Frustrated array of π junctions at offset charge 1/2 on the breathing kagome lattice: moment bootstrap

On the infinite breathing kagome lattice (up and down triangles share corners), each site has a phase θ and an integer charge n = −i∂/∂θ. A site has 2 up bonds and 2 down bonds. With ν = n − 1/2 and θ_ij = θ_i − θ_j,
H = ½ Σ ν_i² + (1/8) Σ_up cos θ_ij + ¼ Σ_down cos θ_ij.
Bound the ground-state energy per site, e.

Bounds and proved ranges are rounded outwards (lower ends down, upper ends up). Gaps come from the rounded bounds.

A first lower bound is an uncertainty relation. Let C + iS = −(1/8) Σ_up exp i(θ − θ_j) − ¼ Σ_down exp i(θ − θ_j) around a site, so that C² + S² ≤ 9/16. For A = ν − i(2/3)S, A†A ≥ 0 reads ν² ≥ (2/3)C − (4/9)S². A site's energy is at least ½ν² − ½C ≥ (2/9)C² − (1/6)C − 1/8, so e ≥ −5/32. Using instead ν² ≥ 1/4 and C ≤ 3/4 gives −1/4.

Trial states give the upper bounds 0.0688 from a mean-field product with ⟨n⟩ = 0.50 and |⟨exp iθ⟩| = 0.59; 0.0597 from a product of clusters of 3 sites.

The bootstrap works with the moments of a large periodic lattice's ground state, which stays a ground state when averaged over the space group, complex conjugation, the global phase and (θ, ν) → (−θ, −ν). Let 1 be a neighbour of site 0 across an up bond and 2 be a neighbour across a down bond, with a prime for another such neighbour, and average over the choices. Products are Weyl-ordered. Then
e = ½⟨ν²⟩ + (1/8)⟨cos(θ₀ − θ₁)⟩ + ¼⟨cos(θ₀ − θ₂)⟩.
Minimizing this under constraints that the ground state obeys gives a lower bound. For any operators O, the matrix ⟨O†O′⟩ is positive (positivity), and ⟨[H, O]⟩ = 0 (stationarity). As no O can lower the energy, the matrix G(O, O′) = ½⟨O†[H, O′] + O′†[H, O]⟩ is positive too (stability). For example,
⟨[H, ν₀ exp i(θ₀ − θ₁)]⟩ = 1/16 + (1/16)⟨cos(θ₁ − θ₁′)⟩ + ¼⟨cos(θ₁ − θ₂)⟩ − ⟨ν₀ν₁ cos(θ₀ − θ₁)⟩ + ⟨ν₀² cos(θ₀ − θ₁)⟩ − (1/16)⟨cos(2θ₀ − 2θ₁)⟩ − (1/16)⟨cos(2θ₀ − θ₁ − θ₁′)⟩ − ¼⟨cos(2θ₀ − θ₁ − θ₂)⟩ = 0
⟨[H, ν₀ exp i(θ₀ − θ₂)]⟩ = 1/8 + (1/8)⟨cos(θ₁ − θ₂)⟩ + (1/8)⟨cos(θ₂ − θ₂′)⟩ − ⟨ν₀ν₂ cos(θ₀ − θ₂)⟩ + ⟨ν₀² cos(θ₀ − θ₂)⟩ − (1/8)⟨cos(2θ₀ − 2θ₂)⟩ − (1/8)⟨cos(2θ₀ − θ₁ − θ₂)⟩ − (1/8)⟨cos(2θ₀ − θ₂ − θ₂′)⟩ = 0
G(ν, ν) = −(1/8)⟨cos(θ₀ − θ₁)⟩ − ¼⟨cos(θ₀ − θ₂)⟩
G(exp(iθ), exp(iθ)) = 1/2
G(ν exp(iθ), ν exp(iθ)) = 1/8 + (3/2)⟨ν²⟩ − (1/8)⟨cos(θ₀ − θ₁)⟩ − ¼⟨cos(θ₀ − θ₂)⟩
G(exp(iθ), ν exp(iθ)) = 1/4 + ⟨ν²⟩

The first rung is positivity for the operators 1, ν₀, and ν_j and exp ±iθ_0j for the 4 neighbours j of site 0. Later rungs add stationarity and stability, which grow with the moments in use, and these groups of operators (not counting any that the first rung has):
phases (27 operators): exp iθ within three steps
far (28 operators): ν and exp iθ_ij on bonds with an end within one step
two-step (28 operators): exp iθ_ik for two-step paths ijk that contain site 0
doubles (44 operators): exp 2iθ_ij on bonds at site 0, and exp ±i(θ_ji + θ_jk) for paths ijk that contain site 0
kicks (26 operators): exp iθ_i times 1, ν_i, ν_j or exp iθ_ij on the same bonds
currents (16 operators): ν_i exp ±iθ_ij there
integers: ⟨O†N(N − 1)O′⟩ is positive for phase factors O, as N = n₀ or n₀ + n_j is a whole number
Each dual certificate is checked in interval arithmetic. Its residual is controlled by a priori bounds from ⟨ν²⟩ ≤ 1.0, which holds because e is at most the energy of n = 0.

Each row keeps the earlier constraints. Where there was a choice, the first column shows the gap that each candidate would leave, and the best was taken. Gaps to 0.0597 are relative to the best trial state's gain over the state n = 0, which is 1/8 − 0.0597 = 0.0653.
gap if added | added | moments | largest matrix | e ≥ | gap | seconds (other candidates excluded)
– | first rung | 15 | 14 | −0.0640 | 189% | 0.01
phases 189%, far 185%, two-step 173%, doubles 161%, kicks 153%, currents 154%, integers 116%, stationarity 189%, stability 189% | integers | 97 | 14 | −0.0162 | 116% | 0.02
phases 116%, far 112%, two-step 103%, doubles 89%, kicks 71%, currents 79%, stationarity 116%, stability 116% | kicks | 117 | 26 | 0.0135 | 71% | 0.03
phases 65%, far 68%, two-step 68%, doubles 66%, currents 66%, stationarity 65%, stability 65% | phases | 191 | 48 | 0.0173 | 65% | 0.09
far 64%, two-step 64%, doubles 63%, currents 59%, stationarity 59%, stability 63% | currents | 195 | 48 | 0.0212 | 59% | 0.07
far 53%, two-step 53%, doubles 54%, stationarity 56%, stability 54% | two-step | 445 | 58 | 0.0251 | 53% | 0.2
far 52%, doubles 46%, stationarity 51%, stability 48% | doubles | 716 | 102 | 0.0297 | 46% | 0.4
far 45%, stationarity 43%, stability 43% | stability | 1193 | 102 | 0.0317 | 43% | 3
far 41%, stationarity 42% | far | 1593 | 126 | 0.0327 | 41% | 4
– | stationarity | 1593 | 126 | 0.0335 | 40% | 4
The last rung has 157 stationarity equations. Its gap is 142% without integers, 49% without currents, 44% without doubles, 42% without stability, 42% without far, 41% without stationarity, 41% without two-step, 41% without kicks and still 40% without phases.

Some optimal moments of the first and last rungs follow. They are uncertified, and quantities at an optimum use their unrounded values. Extremizing a moment on the last rung, with the energy held below the best trial state's, proves a range for it. A dash marks a first-rung moment that isn't in e, or a range that wasn't calculated.
moment | first rung | last rung | proved range
⟨ν²⟩ | 0.068 | 0.263 | 0.255 to 0.328
⟨cos(θ₀ − θ₁)⟩ | −0.26 | −0.25 | −0.28 to −0.01
⟨cos(θ₀ − θ₂)⟩ | −0.26 | −0.27 | −0.29 to −0.15
⟨ν₀ν₁⟩ | – | −0.046 | –
⟨cos(2θ₀ − 2θ₁)⟩ | – | −0.049 | –
At the last optimum, G(exp(iθ), ν exp(iθ))² ≤ G(exp(iθ), exp(iθ)) G(ν exp(iθ), ν exp(iθ)) reads 0.513² ≤ 0.500 × 0.618. In all, 0.0335 ≤ e ≤ 0.0597.

With integers, kicks, phases, currents and two-step added, at other Josephson couplings:
factor | e ≥ | trial state's e | ⟨ν²⟩
1/4 | 0.1016 | 0.1111 | 0.249 to 0.279
1/2 | 0.077 | 0.096 | 0.249 to 0.314
2 | −0.089 | −0.024 | 0.24 to 0.52
4 | −0.34 | −0.23 | 0.24 to 0.75